Two equal rooms joined by two doors

The hard box 0 < x < 22, 0 < y < 12 has a thin hard wall at x = 11, open for 0 < y < 3 and 4 < y < 12. Bound the lowest levels of the continuum −∇².

Bounds, including those on the lowest level's shift, are rounded outwards (lower ones down, upper ones up). Gaps and the shift come from the printed numbers.

Without the wall, the first levels are 157π²/17424 = 0.08893 and 265π²/17424 = 0.15011. With the doors shut, the first is 265π²/17424 = 0.15011. At energy E, the mode sin qy with q = mπ/12 has κ = √(q² − E), and with unit value at the wall and zero at both ends, its slope drops there by D = 2κ coth 11κ.

Weinstein's method lowers the levels by relaxing ψ = 0 on the wall to the single condition ∫gψ dy = 0. Take g = 7 on (3, 3.25), 4 on (3.25, 3.75) and 12 on (3.75, 4), so that G = ∫g sin qy dy = [7 cos(3q) − 3 cos(13q/4) + 8 cos(15q/4) − 12 cos(4q)]/q. At E = 0.108:

m | κ | D | G | G²/D ≤
1 | 0.198648i | −0.2802 | 5.410 | −104.4
2 | 0.407622 | 0.8155 | 6.360 | 49.7
3 | 0.7133 | 1.427 | 2.162 | 3.3
4 | 0.9943 | 1.989 | −3.590 | 6.5
5 | 1.267 | 2.534 | −6.159 | 15.0
6 | 1.536 | 3.072 | −3.665 | 4.4
7 | 1.803 | 3.606 | 1.506 | 0.7
8 | 2.0685 | 4.137 | 4.967 | 6.0
9 | 2.333 | 4.666 | 4.122 | 3.7
10 | 2.5973 | 5.195 | 0.166 | 0.1

The later terms add at most 11.1, for a total of at most −3.9. A negative total means that the constraint removes the one level below E, so λ₁ ≥ 0.108. From above, let ψ solve −∇²ψ = Eψ in each room. Across the doors it is piecewise linear, with 0 at the ends and 1 at 1.5, 1 at 2.5, 3 at 4.5 and 6 at 8. Its transform is F = [2/3 sin(3q/2) + 2 sin(5q/2) − 2 sin(3q) − 6 sin(4q) + 36/7 sin(9q/2) + 33/14 sin(8q)]/q². At E = 0.112:

m | κ | D | F | F²D ≤
1 | 0.208473i | −0.3675 | 24.147 | −214.2
2 | 0.4027 | 0.8056 | −11.6638 | 109.6
3 | 0.7105 | 1.421 | −1.489 | 3.2
4 | 0.9923 | 1.985 | 3.430 | 23.4
5 | 1.2655 | 2.531 | 1.725 | 7.6
6 | 1.5347 | 3.069 | 1.902 | 11.2
7 | 1.802 | 3.604 | 0.382 | 0.6
8 | 2.0675 | 4.135 | −2.045 | 17.3
9 | 2.3323 | 4.665 | −1.294 | 7.9
10 | 2.5965 | 5.193 | 0.240 | 0.3

The later terms add at most 20.4, for a total of at most −12.7. This has the sign of ∫|∇ψ|² − Eψ², so λ₁ ≤ 0.112. With several functions of each kind the sums become matrices, whose negative eigenvalues count the levels. The first row below starts afresh, with a constant g on each piece of wall and a single hat function in each door, and later rows subdivide these, most finely near the wall's tips. Levels that the first row already fixes to within 0.05% are left out.

functions g, ψ | λ₁ | λ₃ | λ₄ | λ₅ | λ₁'s gap/shift | time
1, 2 | 0.1079 to 0.1174 | 0.2636 to 0.2702 | 0.335 to 0.356 | 0.3557 to 0.3560 | 23% | 0.2 s
4, 6 | 0.1085 to 0.1107 | 0.2643 to 0.2673 | 0.3365 to 0.3426 | 0.3557 to 0.3558 | 5.4% | 0.2 s
8, 14 | 0.10887 to 0.10924 | 0.2644 to 0.2649 | 0.3371 to 0.3381 | 0.3557 to 0.3558 | 0.90% | 0.3 s
18, 30 | 0.108965 to 0.109002 | 0.2645 to 0.2646 | 0.3373 to 0.3375 | 0.3557 to 0.3558 | 0.090% | 0.5 s

The shift of λ₁ from the shut room is 0.04110 to 0.04115, and the table divides by the first. This shift is also the splitting from the lowest odd state, since that ignores the doors.